Be³⁺ in a harmonic wire, m = 2, odd in z: a short moment bootstrap, with its complete proof

An electron moves at distance r from a charge 4 fixed at the origin, and at distance ρ from the z axis. A harmonic trap centred on the origin has frequency 0 along z and 0.25 across. E is the lowest level with angular momentum 2 about the z axis that is odd in z. In atomic units
  H = −∇²/2 + V, with V = ρ²/32 − 4/r.
A large variational calculation gives a computed E, which guides the searches but is not used in the proofs. The task is to bound E from both sides without a basis set, by a proof that can be checked by hand.

The configurations are 0 ≤ ρ ≤ r. The lowest state is unique and has no nodes beyond those that its symmetry forces, so it is χ times a function of r and ρ, where χ = (x + iy)²z. As ∇²χ = 0, ∇²(χf) = χΔf, where Δf = ∇²f + 2∇χ·∇f/χ. Then
  |∇r|² = 1, |∇ρ|² = 1, ∇r·∇ρ = ρ/r, Δr = 8/r, Δρ = 5/ρ.

Let ψ be the lowest state, ⟨X⟩ the mean of X with weight |ψ|², and g = ∇ ln(ψ/χ). For any function f, ⟨f(H − E)⟩ = 0, which after integrating by parts reads
  ⟨f|g|²/2 + f(V − E) − Δf/4⟩ = 0.
For any vector field Y, integrating by parts gives
  ⟨Y·g + div Y/2⟩ = 0,
where div includes the weight |χ|², so that div(h∇v) = ∇h·∇v + hΔv. Here Y and ∇f must stay bounded near the charges, have no jumps, and grow at most like a power, so that no boundary term is left. The bootstrap keeps a few of these identities, forgets that they come from a wave function, and allows any probability distribution of the configuration and of g that satisfies them. The bound is the lowest energy of any allowed distribution. An identity that this distribution already satisfies can't improve it alone. One that it violates may not either, if other distributions tie with it. To prove a bound, add the identities with multipliers, so that f and Y become sums, and κ multiplies the virial theorem, ⟨|g|²/2 − V′/2⟩ = 0, where V′ is the derivative of V with respect to a dilation, which multiplies each term by its degree in length. Completing the square in g gives
  ⟨f(V − E) − κV′/2 − Δf/4 + div Y/2 − |Y|²/(2(f + κ))⟩ ≤ 0, provided that f ≥ 0 and f + κ ≥ 0.
So if the function in these brackets is nowhere negative with E₀ in place of E, then (E − E₀)⟨f⟩ ≥ 0, and E ≥ E₀. “Proved” means that this was verified rigorously for all configurations by Bernstein subdivision. Proved bounds are rounded outwards, the window comes from the printed bounds, and its percentage is rounded up. Limits are for ε → 0⁺, and a vanishing probability can still add to a mean that is large there. The distributions are rounded, so they meet even the kept identities only to within about 3% of their terms.

Each round scans a list of 11 simple identities for single additions, taking each f with its matching Y. It also looks for groups, by adding all the identities up to some degree and, if they gain, dropping the least useful in turn. It sets aside additions that gain too little, are numerically doubtful, or would bring more than 6 new identities or 9 in all. Of the rest it keeps the one with the largest estimate of ln(old gap/new gap)/(n + 1), even if another has a better bound. Here n is the number of identities added, and the gap is to the computed E. Any other additions shown are picked afterwards, and only if their bounds are worse and don't nearly tie. The tests on the distributions also come afterwards, and play no part in the choice.

Start with (1) and (2):
  (1) f = 1: ⟨|g|²⟩/2 + ⟨ρ²⟩/32 − 4⟨1/r⟩ − E = 0.
  (2) Y = ∇r: ⟨∇r·g⟩ + 4⟨1/r⟩ = 0.
With f = 1 and Y = ∇r, E ≥ −0.5 is proved.
The allowed distribution with the lowest energy is about this one (computed), which no wave function has:
  probability 0.5 at r = 1/ε, ρ = 0 (far away, along the axis), with g = −∇r
  probability 0.5 at r = 2, ρ = 0 (along the axis), with g = −∇r

Round 1. Some of the candidate identities, tested on this distribution with E = −0.5:
  (3) f = r: ⟨r|g|²⟩/2 − 2⟨1/r⟩ − 4 + ⟨rρ²⟩/32 − E⟨r⟩ = 0.
    Here the left side tends to +∞.
  (4) Y = r∇r: ⟨r∇r·g⟩ + 9/2 = 0.
    Here the left side tends to −∞.
  (5) The virial theorem, from ⟨[H, G]⟩ = 0 for the generator G of dilations: ⟨|g|²⟩/2 − 2⟨1/r⟩ − ⟨ρ²⟩/32 = 0.
    Here the left side is 0.500 − 0.500 + 0 ≈ 0.000.
  (6) Y = ρ∇ρ: ⟨ρ∇ρ·g⟩ + 3 = 0.
    Here the left side is 0 + 3.00 ≈ 3.00.
Adding identities to those kept so far would give (computed):
  (3) and (4): no gain (meaning under about 1% of what is left to gain)
  (5): no gain
  (6): E ≥ −0.267
Keep (6). The optimum is near f = 1 and Y = 1.06∇r + 0.0989ρ∇ρ.
The search goes on, and adds identities in one more round. A short proof is then sought for each round in turn, from the last back, and this is the latest round that gives one. The best bound proved along the way, by Bernstein subdivision, is E ≥ −0.2134, with f = 1 + 0.015ρ² and Y = (1 + 0.036ρ²)∇r + 0.1106ρ∇ρ.

For a short proof, settle for E₀ = −0.27. Try larger and larger scales for the multipliers, rounding them to whole numbers one at a time and optimizing the rest again. The shortest proof found has f = 80 and Y = 85∇r + 8ρ∇ρ. Then
  Δf = 0
  div Y = 680/r + 48
  |Y|² = 7225 + 1360ρ²/r + 64ρ²
  U = f(V − E₀) − Δf/4 + div Y/2 = 20/r + 45.6 + 2.5ρ²
No term of f is negative, so it remains to show that 2fU ≥ |Y|². Multiply by D = 5r, which is positive:
  2DU = 200 + 456r + 25rρ²
  D|Y|² = 36125r + 6800ρ² + 320rρ²
  N = D(2fU − |Y|²) = 16000 + 355r − 6800ρ² + 1680rρ²
Put r = ρ + v, with ρ ≥ 0 and v ≥ 0. Then
  N = 16000 + 355ρ + 355v − 6800ρ² + 1680ρ³ + 1680ρ²v = 5(3 − ρ)²(354 + 35ρ) + 376ρ(5 − 2ρ)² + 70 + 355v + ρ³ + 1680ρ²v
In the final forms, every term is a product of squares and of factors that are nonnegative in the allowed ranges, so N ≥ 0 everywhere, and E ≥ −0.27.

For an upper bound, try ψ = χP exp(−S), with S = αr and P a polynomial. With the parameters optimized (computed), a constant polynomial gives −0.1818.
For one more term in it, eight candidates are tried. The best, and a few of those that do clearly worse, would give:
  r² − ρ²: −0.1908
  r: −0.1910
  r²: −0.1924
  ρ²: −0.1990
Keep ρ².
The other seven are tried for the next term, and are listed in the same way:
  ρ⁴: −0.2028
  r³: −0.1996
  r² − ρ²: −0.1996
Keep ρ⁴.

Take S = 7r/6 and P = 3286 − 111ρ² + ρ⁴. By the variational principle E ≤ ⟨WP² + |∇P|²/2⟩/⟨P²⟩, where ⟨X⟩ is now the mean of X with weight |χ|² exp(−2S). Here
  W = V + ΔS/2 − |∇S|²/2 = 2/(3r) − 49/72 + ρ²/32
  P² = 10797796 − 729492ρ² + 18893ρ⁴ − 222ρ⁶ + ρ⁸
  |∇P|²/2 = 24642ρ² − 888ρ⁴ + 8ρ⁶
Averaged over directions with weight |χ|², ρ² → 2r²/3, ρ⁴ → 16r⁴/33, ρ⁶ → 160r⁶/429, ρ⁸ → 128r⁸/429 and ρ¹⁰ → 1792r¹⁰/7293. The radial integral has the weight r⁸, with r from 0 to ∞. Every integrand is then a polynomial times an exponential, and ∫rⁿ exp(−kr) = n!/kⁿ⁺¹. This gives ⟨1/r⟩ = 7/24, ⟨ρ²/r⟩ = 18/7, ⟨ρ²⟩ = 540/49, ⟨ρ⁴/r⟩ ≈ 37.78, ⟨ρ⁴⟩ ≈ 194.3, ⟨ρ⁶/r⟩ ≈ 832.8, ⟨ρ⁶⟩ ≈ 4997, ⟨ρ⁸/r⟩ ≈ 25700, ⟨ρ⁸⟩ ≈ 176200 and ⟨ρ¹⁰⟩ ≈ 8156000.
With the exact means, ⟨P²⟩ ≈ 5496700 and ⟨WP² + |∇P|²/2⟩ ≈ −1111700, which proves E ≤ −0.2022.

Together, −0.27 ≤ E ≤ −0.2022, a window of 0.0678. The continuum for this symmetry starts at 0.75, so the state is bound, and the window is at most 7.2% of its binding energy.